The best shape of cluster for the Emery model on the Cu₂O₃ ladder

Spin-½ holes move on an infinite one-dimensional lattice with sites A, B, C, D and E in each cell. A and B are copper, and the rest oxygen. Each cell's bonds, with the far end's cell offset in brackets, are of two types:
  α (Cu–O): A–C, B–D, C–A(1), D–B(1)
  β (Cu–O): A–E, B–E
Coordination numbers are 3 for A and B, and 2 for C, D and E.

  H = −Σ_bonds t T_ij + Σ_sites [U d_i + ε n_i],

with T_ij = Σ_σ (c†_iσ c_jσ + h.c.), n_i = n_i↑ + n_i↓ and d_i = n_i↑ n_i↓. Here t = 1; U = 6, ε = 0 on A and B; U = 0, ε = 1 on C, D and E. There are n = 2/5 holes per site, or 2 per cell, and e is the ground-state energy per site.

Which of these clusters of five sites gives the highest lower bound on e? Sites are named by position, so B1 is site B of cell 1.
  (a) A0 C0 E0 A1 C1
  (b) A0 C0 A1 C1 E1
  (c) A0 C0 E0 A1 E1
  (d) A0 B0 C0 E0 A1
  (e) C0 A1 B1 C1 E1
  (f) A0 B0 C0 D0 E0

Bounds are rounded outwards (lower ones down, upper ones up), and a tiny safety margin can shift even round values. Gaps come from the printed numbers.

Averaging a ground state over the lattice's symmetries keeps its energy and gives equivalent terms equal means. The equivalent sites are A ~ B and C ~ D. So if a cluster operator h has the same total coefficient, for each type of term, as one cell of H − μ Σ n_i, then 5e − 2μ = ⟨h⟩, which is at least the lowest level λ of h over all sectors of particle number and Sᶻ. Each bound has its own best μ, and a cluster's means refer to a mixture of the lowest states of h with the right density. A cell has four α bonds and two β bonds, so with the sites numbered as listed, equal weights are:
cluster | bonds | shape | weight of a bond (α, β) | of a site (A, C, E)
(a) | α 12 24 45, β 13 | path | 4/3, 2 | 1, 1, 1
(b) | α 12 23 34, β 35 | tree | 4/3, 2 | 1, 1, 1
(c) | α 12 24, β 13 45 | path | 2, 1 | 1, 2, 1/2
(d) | α 13 35, β 14 24 | path | 2, 1 | 2/3, 2, 1
(e) | α 12 24, β 25 35 | tree | 2, 1 | 1, 1, 1
(f) | α 13 24, β 15 25 | path | 2, 1 | 1, 1, 1

Upper bounds come from trial states. Uncorrelated sites, filled at random so as to minimize just the on-site terms, have energy 0. A Hartree–Fock state in a doubled cell (local spins up to 0.28, hardly any net spin) gives e ≤ −0.5550. Matrix-product states of bond dimension 16, 40 and 100 give e ≤ −0.5692, −0.5752 and −0.5772. A gap is the distance from a lower bound to −0.5772, relative to the energy 0.5772 gained over the uncorrelated sites.

Each bound is at its best μ. N lists the particle numbers in one optimal mixture, with uncertified probabilities.
cluster | equal weights | optimized weights | gap | N | seconds
(a) | −0.7574 | −0.7137 | 24% | 2 | 0.1
(b) | −0.7795 | −0.7032 | 22% | 2 (0.995), others (0.005) | 0.1
(c) | −0.7120 | −0.7120 | 23% | 2 | <0.1
(d) | −0.7391 | −0.6936 | 20% | 2 (0.84), 3 (0.16) | 0.1
(e) | −0.8008 | −0.7038 | 22% | 1 (0.01), 2 (0.98), 3 (0.01) | <0.1
(f) | −0.7415 | −0.7415 | 28% | 2 | <0.1

Cluster (d) is best after optimization, while with equal weights (c) is best. Reweighting helps (e) most, by 0.0970.

The weights of (b), at μ = −1.22, round to
  h = −0.36 T_12 − 2.01 T_23 − 1.63 T_34 − 2 T_35 − 0.4 d_1 + 12.4 d_3 + 2.68 n_2 + 1.76 n_4 + 2.22 n_5 + 0.25 n_1 + 2.19 n_3.
With 0, 1, 2, … holes the lowest levels are about 0.00, −1.070, −1.076, −1.078, −0.83, 1.10, 3.03, 5.55, 8.07, 14.79, 30.20. The proved minimum gives e ≥ [−1.0780 − 1.22 × 2]/5 = −0.7036. A separate certificate, not shown, has less rounded coefficients, and its own minimum over all particle numbers gives −0.7032.

For (d), at μ = −1.02, h is the sum over rows of the coefficient times the average of the operators.
operators | equal share | mean at equal shares (uncertified) | optimized coefficient, rounded
T_ij on α bonds, total −4:
  T_13 | 1/2 | 1.05 | −2.31
  T_35 | 1/2 | 0.99 | −1.69
T_ij on β bonds, total −2:
  T_14 | 1/2 | 0.68 | −1.22
  T_24 | 1/2 | 0.27 | −0.78
d_i on A and B, total 12:
  d_1 | 1/3 | 0.04 | 7.56
  d_2 | 1/3 | 0.0002 | 0.98
  d_5 | 1/3 | 0.02 | 3.46
n_i on A and B, total 2.04:
  n_1 | 1/3 | 0.67 | 1.38
  n_2 | 1/3 | 0.10 | 0.07
  n_5 | 1/3 | 0.59 | 0.59
The terms that leave no choice add 4.04 n_3 + 2.02 n_4.
The levels are about 0.00, −0.95, −1.428, −1.427, −0.89, 0.95, 3.11, 6.48, 10.95, 18.12, 28.20. The proved minimum gives e ≥ [−1.4277 − 1.02 × 2]/5 ≥ −0.6936. Equal weights let ⟨n_1⟩ exceed ⟨n_2⟩ by 0.57, and the optimum brings both to about 0.51.

The gap 0.1164 of (d) splits among the terms of H by the difference of their uncertified means:
term | coefficient per site | mean in the bound | in the best trial state | part of the gap
T_ij on α bonds | −0.8 | 0.8095 | 0.6579 | 0.1213
T_ij on β bonds | −0.4 | 0.6852 | 0.6075 | 0.0311
d_i on A and B | 2.4 | 0.0135 | 0.0099 | −0.0086
n_i on C and D | 0.4 | 0.3541 | 0.2896 | −0.0258
n_i on E | 0.2 | 0.2709 | 0.2623 | −0.0017
These approximate parts add up to 0.1163.

Two shapes can share H, each adding its own λ. Pairing (d) with (a), (b), (c), (e) or (f) gains nothing at this precision.

Result: −0.6936 ≤ e ≤ −0.5772, a gap of 20%. The lower bound comes from cluster (d), as worked above. The best mean-field energy found, −0.5550, is too high by 0.0222 to 0.1386.

With U set to zero, the optimized bounds become (a) −0.8001, (b) −0.8001, (c) −0.8001, (d) −0.7755, (e) −0.8001 and (f) −0.8001, so the lead is unchanged.